Two-electron density-matrix bounds for triplet PCl at 3 Å, (12e, 8o)

The bond is stretched from 2.04 to 3 Å. H is the Coulomb Hamiltonian of 12 electrons in the 8 natural orbitals of a ³A₂ CASSCF/def2-SVP solution, with 10 inner orbitals (6 a₁, 2 b₁, 2 b₂) kept full. This finite model is defined by its integrals in double precision, and its lower bounds say nothing about the continuum.

Orbitals (C2v labels; main atomic weights):
1 (a₁): Cl 3sσ
2 (b₁), 3 (b₂): Cl 3pπ
4 (a₁): P 3sσ
5 (a₁): σ; Cl 3p 61%, P 3p 39%
6 (b₁), 7 (b₂): P 3pπ
8 (a₁): σ*; P 3p 60%, Cl 3p 39%

The determinant Φ with occupations |22222110⟩ and unpaired spins up lies at −799.8648 hartree. E is H's lowest triplet eigenvalue, in millihartree (mEh) from there, and −E will be called the correlation energy. How closely does each positivity condition bound E, and what does it forbid?

Energy bounds are rounded outwards (lower ones down, upper ones up). The gaps and percentages that follow come from the printed numbers, and are rounded down where marked ≥.

⟨H⟩ is linear in the one- and two-electron density matrices (the moments), so its minimum under conditions that every state obeys is a lower bound, here certified in interval arithmetic. The minimizing moments are called the optimum. With annihilators a, occupations n = a†a and their total N, ⟨B†B⟩ ≥ 0 for any linear combination B of monomials aa (D), a†a† (Q) or a†a (G). For aaa (T1) or a†aa (T2), the three-electron terms cancel in ⟨B†B + BB†⟩ ≥ 0. With S_z = S = 1, the sum rules are ⟨X(N↑ − 7)⟩ = ⟨X(N↓ − 5)⟩ = ⟨XS₊⟩ = 0 for X = 1 or a†a. They fix 21 ↑↑, 35 ↑↓ and 10 ↓↓ electron pairs, and 0, 3 and 3 hole pairs. The 876 distinct moments fill blocks of these sizes.
operators | A₁ | A₂ | B₁ | B₂
D, Q, ΔS_z = 0 | 24 | 8 | 16 | 16
D, Q, ΔS_z = ±1 | 8 | 4 | 8 | 8
G, ΔS_z = 0 | 48 | 16 | 32 | 32
G, ΔS_z = ±1 | 24 | 8 | 16 | 16
T1, ΔS_z = ±1/2 | 64 | 48 | 56 | 56
T1, ΔS_z = ±3/2 | 12 | 16 | 14 | 14
T2, ΔS_z = ±1/2 | 224 | 144 | 184 | 184
T2, ΔS_z = ±3/2 | 64 | 48 | 56 | 56

H couples Φ by V = 138 mEh to a function with occupations |22220112⟩ that lies Δ = 296 above it, so those two alone reach about Δ/2 − √(V² + Δ²/4) = −54. Full CI (96 ³A₂ functions) gives a state Ψ with the leading weights |22222110⟩ 0.774, |22220112⟩ 0.120, |22221111⟩ 0.098, |21221211⟩ 0.0018, |22121121⟩ 0.0018, |22202112⟩ 0.0013 and occupations 2.000, 1.997, 1.997, 1.997, 1.655, 1.003, 1.003, 0.349. Ψ proves E ≤ −67.2419 and is numerically exact, so a lower bound's gap to that is its own slack. Among cheaper upper bounds, CISD (47 functions) gives −66.48 and CISDT (84 functions) gives −67.2404, with excitations counted by orbital occupations.

In the ladder, Pauli caps each spin orbital at one electron. An eigenvalue is the least value of a condition's mean square over B with coefficients of norm 1, and the last column has those below −10⁻⁵ of the next two conditions, at each optimum.
conditions | E ≥ | gap | gap over −E | seconds | eigenvalues
D | −12155 | 12087.7581 | 17977% | 0.3 | Q −4.9, G −30
D+Pauli | −8080 | 8012.7581 | 11916% | 0.4 | Q −1.0, G −8.8
DQ | −145.4 | 78.1581 | 116% | 0.4 | G −0.77, T1 −0.40
DG | −115.6 | 48.3581 | 72% | 0.5 | Q −0.29, T1 −0.20
DQG | −67.575 | 0.3331 | 0.50% | 0.8 | T1 −0.00087, T2 −0.0030
DQG+T1 | −67.503 | 0.2611 | 0.39% | 1.3 | T2 −0.0018
DQG+T2 | −67.2422 | 0.0003 | 0.00045% | 8.1 | –
DQG+T1+T2 | −67.2422 | 0.0003 | 0.00045% | 8.7 | –

D alone lets orbital 4 [P 3sσ] hold 5.81 electrons, and Pauli closes 34% of the D gap.

The D+Pauli optimum violates Q, for example on orbitals 4 [P 3sσ] and 7 [P 3pπ]. For B = a†₄↑a†₇↑, B†B = (1−n₄↑)(1−n₇↑) = 1 − n₄↑ − n₇↑ + n₄↑n₇↑ has the rounded mean 0.000 in Ψ, but −0.909 in that optimum. In all, Q closes 99.0% of the D+Pauli gap. Imposing this inequality alone gives E ≥ −8001, or 1.0% of the gain from Q. All of Q on these 2 orbitals gives E ≥ −7841, or 3.0% of that gain.

The DQ optimum violates G, for example on orbitals 2 [Cl 3pπ], 5 [σ], 7 [P 3pπ] and 8 [σ*]. Take B₁ = n₂↓, B₂ = n₇↓ and B₃ = a†₅↓a₈↓.
rounded mean of | Ψ | DQ
B₁†B₁ = n₂↓ | 0.997 | 0.591
B₂†B₂ = n₇↓ | 0.027 | 0.410
B₃†B₃ = (1−n₅↓)n₈↓ = n₈↓ − n₅↓n₈↓ | 0.146 | 0.224
B₁†B₂ = n₂↓n₇↓ | 0.027 | 0.406
B₁†B₃ = n₂↓a†₅↓a₈↓ | 0.190 | −0.170
B₂†B₃ = n₇↓a†₅↓a₈↓ | 0.001 | 0.193
For B = B₁ − B₂ + B₃, the last column gives ⟨B†B⟩ = 0.591 + 0.410 + 0.224 − 2×0.406 − 2×0.170 − 2×0.193 = −0.313, against 1.494 in Ψ. In all, G closes 99.6% of the DQ gap. Imposing this 3×3 block alone gives E ≥ −144.0, or 1.8% of the gain from G. All of G on these 4 orbitals gives E ≥ −131.2, or 18% of that gain.

The DG optimum violates Q, for example on orbital 2 [Cl 3pπ]. For B = a†₂↑a†₂↓, B†B = (1−n₂↑)(1−n₂↓) = 1 − n₂↑ − n₂↓ + n₂↑n₂↓ has the rounded mean 0.000 in Ψ, but −0.084 in that optimum. In all, Q closes 99.3% of the DG gap. Imposing this inequality alone gives E ≥ −111.9, or 7.7% of the gain from Q.

The DQG optimum violates T1, for example on orbitals 4 [P 3sσ] and 6, 7 [P 3pπ]. For B = a₇↓a₆↓a₄↓ (braces are anticommutators), {B†, B} = n₄↓n₆↓n₇↓ + (1−n₄↓)(1−n₆↓)(1−n₇↓) = 1 − n₄↓ − n₆↓ − n₇↓ + n₄↓n₆↓ + n₄↓n₇↓ + n₆↓n₇↓ has the mean 0.0017 in Ψ, but −0.0002 in that optimum. In all, T1 closes 22% of the DQG gap. Imposing this inequality alone gives E ≥ −67.573, or 2.8% of the gain from T1. All of T1 on these 3 orbitals gives E ≥ −67.573, or 2.8% of that gain.

The DQG optimum violates T2, for example on orbitals 2 [Cl 3pπ], 4 [P 3sσ], 5 [σ], 6 [P 3pπ] and 8 [σ*]. Take B₁ = a†₈↑a₄↓a₂↓, B₂ = a†₅↑a₆↓a₄↓ and B₃ = a†₄↑a₈↓a₂↓, with {B₂†, B₃} = 0.
rounded mean of | Ψ | DQG
{B₁†, B₁} = n₂↓n₄↓(1−n₈↑) + (1−n₂↓)(1−n₄↓)n₈↑ = n₈↑ + n₂↓n₄↓ − n₂↓n₈↑ − n₄↓n₈↑ | 0.7981 | 0.7998
{B₂†, B₂} = n₄↓(1−n₅↑)n₆↓ + (1−n₄↓)n₅↑(1−n₆↓) | 0.0035 | 0.0028
{B₃†, B₃} = n₂↓(1−n₄↑)n₈↓ + (1−n₂↓)n₄↑(1−n₈↓) | 0.0027 | 0.0024
{B₁†, B₂} = [n₄↓ + (1−n₄↓)]a†₂↓a†₅↑a₈↑a₆↓ = a†₂↓a†₅↑a₈↑a₆↓ | 0.0343 | 0.0362
{B₁†, B₃} = −[n₂↓ + (1−n₂↓)]a†₄↑a†₄↓a₈↓a₈↑ = −a†₄↑a†₄↓a₈↓a₈↑ | 0.0315 | 0.0360
For B = B₁ − 9B₂ − 10B₃, the last column gives ⟨B†B + BB†⟩ = 0.7998 + 81×0.0028 + 100×0.0024 − 18×0.0362 − 20×0.0360 = −0.1050, against 0.1042 in Ψ. In all, T2 closes 99.9% of the DQG gap. Imposing this 3×3 block alone gives E ≥ −67.568, or 2.1% of the gain from T2. All of T2 on these 5 orbitals gives E ≥ −67.519, or 17% of that gain.

T2 closes 99.9% of the DQG+T1 gap. Its eigenvalue −0.0018 at that optimum belongs to B = 0.34 n₄↓a₈↓ − 0.31 n₄↓a₅↓ + 0.24 n₄↑a₈↓ + 0.24 n₈↑a₅↓ + 0.22 n₂↓a₅↓ + …

The optima's moments, here and above, are uncertified. In this selection, n with no arrow counts both spins, and S is an orbital's spin.
rounded mean of | Ψ | DQG+T1+T2 | DQG+T1 | DQG | DQ
n₁ | 2.000 | 2.000 | 2.000 | 2.000 | 1.999
n₂, n₃ | 1.997 | 1.997 | 1.996 | 1.996 | 1.588
n₄ | 1.997 | 1.997 | 1.996 | 1.996 | 1.966
n₅ | 1.655 | 1.655 | 1.657 | 1.657 | 1.561
n₆, n₇ | 1.003 | 1.003 | 1.004 | 1.004 | 1.370
n₈ | 0.349 | 0.349 | 0.348 | 0.348 | 0.558
a†₈↑a†₈↓a₅↓a₅↑ | −0.304 | −0.304 | −0.303 | −0.303 | −0.356
a†₈↑a†₈↓a₄↓a₄↑ | −0.032 | −0.032 | −0.036 | −0.036 | −0.044
a†₅↑a†₅↓a₄↓a₄↑ | 0.012 | 0.012 | 0.014 | 0.014 | 0.023
S₆·S₇ | 0.249 | 0.249 | 0.248 | 0.248 | 0.044
S₅·S₆ | −0.026 | −0.026 | −0.026 | −0.026 | −0.025

So −67.2422 ≤ E ≤ −67.2419. CISD provably holds at least 66.48/67.575 ≥ 98.3% of the correlation energy by DQG, and 66.48/67.2422 ≥ 98.8% by DQG+T1+T2.